From D towards DQG, one inequality at a time: triplet CaSe, (6e, 7o)

The bond length is set to 2.70 Å. H is the Coulomb Hamiltonian of 6 electrons in the 7 natural orbitals of a ³B₂ CASSCF/cc-pVDZ solution, with 24 inner orbitals (13 a₁, 1 a₂, 5 b₁, 5 b₂) kept full. This finite model is defined by its integrals in double precision, and its lower bounds say nothing about the continuum.

Orbitals (C2v labels; main atomic weights; outer means beyond the valence shells):
1 (b₁): Se 4pπ
2 (a₁): σ on Se; Se 4p 78%, Se 4s 18%
3 (a₁): σ on Ca; Ca 4s 79%, Ca 4p 16%
4 (b₂): Se 4pπ
5 (b₁): outer Se dπ
6 (a₁): outer Se dσ
7 (b₂): outer Se dπ

The determinant Φ with occupations |2211000⟩ and unpaired spins up lies at −3076.6096 hartree. E is H's lowest triplet eigenvalue, in millihartree (mEh) from there, and −E will be called the correlation energy. Starting from the D lower bound, how much does each short violated inequality of type Q or G buy?

Energy bounds are rounded outwards (lower ones down, upper ones up). The gaps and percentages that follow come from the printed numbers.

⟨H⟩ is linear in the one- and two-electron density matrices (the moments), so its minimum under conditions that every state obeys is a lower bound, here certified in interval arithmetic. The minimizing moments are called the optimum. With annihilators a, occupations n = a†a and their total N, ⟨B†B⟩ ≥ 0 for any linear combination B of monomials aa (D), a†a† (Q) or a†a (G). With S_z = S = 1, the sum rules are ⟨X(N↑ − 4)⟩ = ⟨X(N↓ − 2)⟩ = ⟨XS₊⟩ = 0 for X = 1 or a†a.

Full CI (150 ³B₂ functions) gives a state Ψ with the leading weights |2211000⟩ 0.978, |1111110⟩ 0.0050, |2011020⟩ 0.0028, |2011002⟩ 0.0023, |0211200⟩ 0.0022, |2011200⟩ 0.0021 and occupations 1.987, 1.973, 1.000, 0.998, 0.016, 0.014, 0.011. Another triplet lies only about 3.9 mEh higher, so an optimum may resemble a mixture of states more than Ψ. Ψ proves E ≤ −31.83 and is numerically exact, so a lower bound's gap to that is its own slack. D gives E ≥ −699.4, a gap of 2097% of the correlation energy, and DQG gives E ≥ −34.54 (8.5%, in 0.3 s). Each step below finds a few monomials that expose a violation in the last optimum, imposes the condition on all their combinations (a small block of its matrix), and minimizes again. Progress is given as a share of the way from D to DQG. Moments are uncertified, and those of the D optimum include the occupations 0.001, 2.777, 2.990, 0.002, 0.001, 0.229, 0.001.

Step 1. The optimum violates G on orbitals 2 [σ on Se] and 3 [σ on Ca]. For B = a†₃↑a₂↑, B†B = n₂↑(1−n₃↑) = n₂↑ − n₂↑n₃↑ has the rounded mean 0.000 in Ψ, but −3.686 in that optimum. Then E ≥ −614.5, up by 84.9, and 13% of the way.

Step 2. The optimum violates G on orbitals 1 [Se 4pπ] and 2 [σ on Se]. For B = a†₂↑a₁↑, B†B = n₁↑(1−n₂↑) = n₁↑ − n₁↑n₂↑ has the mean 0.011 in Ψ, but −2.377 in that optimum. Then E ≥ −583.8, up by 30.7, and 17% of the way.

Step 3. The optimum violates G on orbitals 2 [σ on Se] and 4 [Se 4pπ]. For B = a†₂↑a₄↑, B†B = (1−n₂↑)n₄↑ = n₄↑ − n₂↑n₄↑ has the mean 0.012 in Ψ, but −2.391 in that optimum. Then E ≥ −493.0, up by 90.8, and 31% of the way.

Step 4. The optimum violates G on orbitals 2 [σ on Se] and 3 [σ on Ca]. For B = a†₃↑a₂↓, B†B = n₂↓(1−n₃↑) = n₂↓ − n₂↓n₃↑ has the rounded mean 0.000 in Ψ, but −1.548 in that optimum. Then E ≥ −471.4, up by 21.6, and 34% of the way.

Step 5. The optimum violates G on orbitals 1, 4 [Se 4pπ]. For B = a†₄↑a₁↑, B†B = n₁↑(1−n₄↑) = n₁↑ − n₁↑n₄↑ has the mean 0.003 in Ψ, but −0.887 in that optimum. Then E ≥ −464.9, up by 6.5, and 35% of the way.

Step 6. The optimum violates G on orbitals 1 [Se 4pπ], 2 [σ on Se] and 3 [σ on Ca]. Take B₁ = a†₃↑a₁↑ and B₂ = a†₂↑a₁↑.
rounded mean of | Ψ | after step 5
B₁†B₁ = n₁↑(1−n₃↑) = n₁↑ − n₁↑n₃↑ | 0.000 | 0.016
B₂†B₂ = n₁↑(1−n₂↑) = n₁↑ − n₁↑n₂↑ | 0.011 | 0.000
B₁†B₂ = −n₁↑a†₂↑a₃↑ | 0.001 | 1.006
For B = B₁ − B₂, the last column gives ⟨B†B⟩ = 0.016 + 0.000 − 2×1.006 = −1.996, against 0.009 in Ψ. Then E ≥ −459.7, up by 5.2, and 36% of the way.

Step 7. The optimum violates Q on orbital 3 [σ on Ca]. For B = a†₃↑a†₃↓, B†B = (1−n₃↑)(1−n₃↓) = 1 − n₃↑ − n₃↓ + n₃↑n₃↓ has the rounded mean 0.000 in Ψ, but −0.668 in that optimum. Then E ≥ −385.0, up by 74.7, and 47% of the way.

Step 8. The optimum violates G on orbitals 1, 4 [Se 4pπ]. For B = a†₁↑a₄↑, B†B = (1−n₁↑)n₄↑ = n₄↑ − n₁↑n₄↑ has the mean 0.006 in Ψ, but −0.633 in that optimum. Then E ≥ −361.3, up by 23.7, and 51% of the way.

Step 9. The optimum violates G on orbitals 2 [σ on Se], 3 [σ on Ca] and 4 [Se 4pπ]. Take B₁ = a†₃↑a₄↑ and B₂ = a†₂↑a₄↑.
rounded mean of | Ψ | after step 8
B₁†B₁ = (1−n₃↑)n₄↑ = n₄↑ − n₃↑n₄↑ | 0.000 | 0.015
B₂†B₂ = (1−n₂↑)n₄↑ = n₄↑ − n₂↑n₄↑ | 0.012 | 0.000
B₁†B₂ = −n₄↑a†₂↑a₃↑ | 0.002 | 0.930
For B = B₁ − B₂, the last column gives ⟨B†B⟩ = 0.015 + 0.000 − 2×0.930 = −1.845, against 0.008 in Ψ. Then E ≥ −351.0, up by 10.3, and 52% of the way.

Step 10. The optimum violates G on orbitals 1 [Se 4pπ] and 2 [σ on Se]. Take B₁ = a†₁↑a₂↓ and B₂ = a†₂↑a₁↓.
rounded mean of | Ψ | after step 9
B₁†B₁ = (1−n₁↑)n₂↓ = n₂↓ − n₁↑n₂↓ | 0.005 | −0.039
B₂†B₂ = n₁↓(1−n₂↑) = n₁↓ − n₁↓n₂↑ | 0.012 | −0.162
B₁†B₂ = a†₂↓a₁↑a†₂↑a₁↓ = −a†₂↑a†₂↓a₁↓a₁↑ | −0.004 | 0.451
The last column's −0.162 for B₂ is already impossible, and the cross term makes it worse. For B = B₁ − B₂, ⟨B†B⟩ = −0.039 − 0.162 − 2×0.451 = −1.103, against 0.025 in Ψ. Then E ≥ −348.3, up by 2.7, and 53% of the way.

Some later steps, taken in the same way:
step | type | the block's lowest eigenvalue | E ≥ | of the way | gap over −E
15 | Q | −0.38 | −312.3 | 58% | 881%
20 | G | −0.28 | −294.5 | 61% | 825%
30 | G | −0.21 | −248.2 | 68% | 680%
40 | G | −0.16 | −233.4 | 70% | 633%

At step 10, withdrawing the block of step 1, 2, 3, 4, 5, 6, 7, 8, 9 or 10 would cost under 0.1, under 0.1, under 0.1, 4.0, 28.7, 8.6, 95.6, 30.7, 11.4 or 2.7 mEh. After step 40, the whole matrices still have an eigenvalue of −0.22 in Q and −0.77 in G.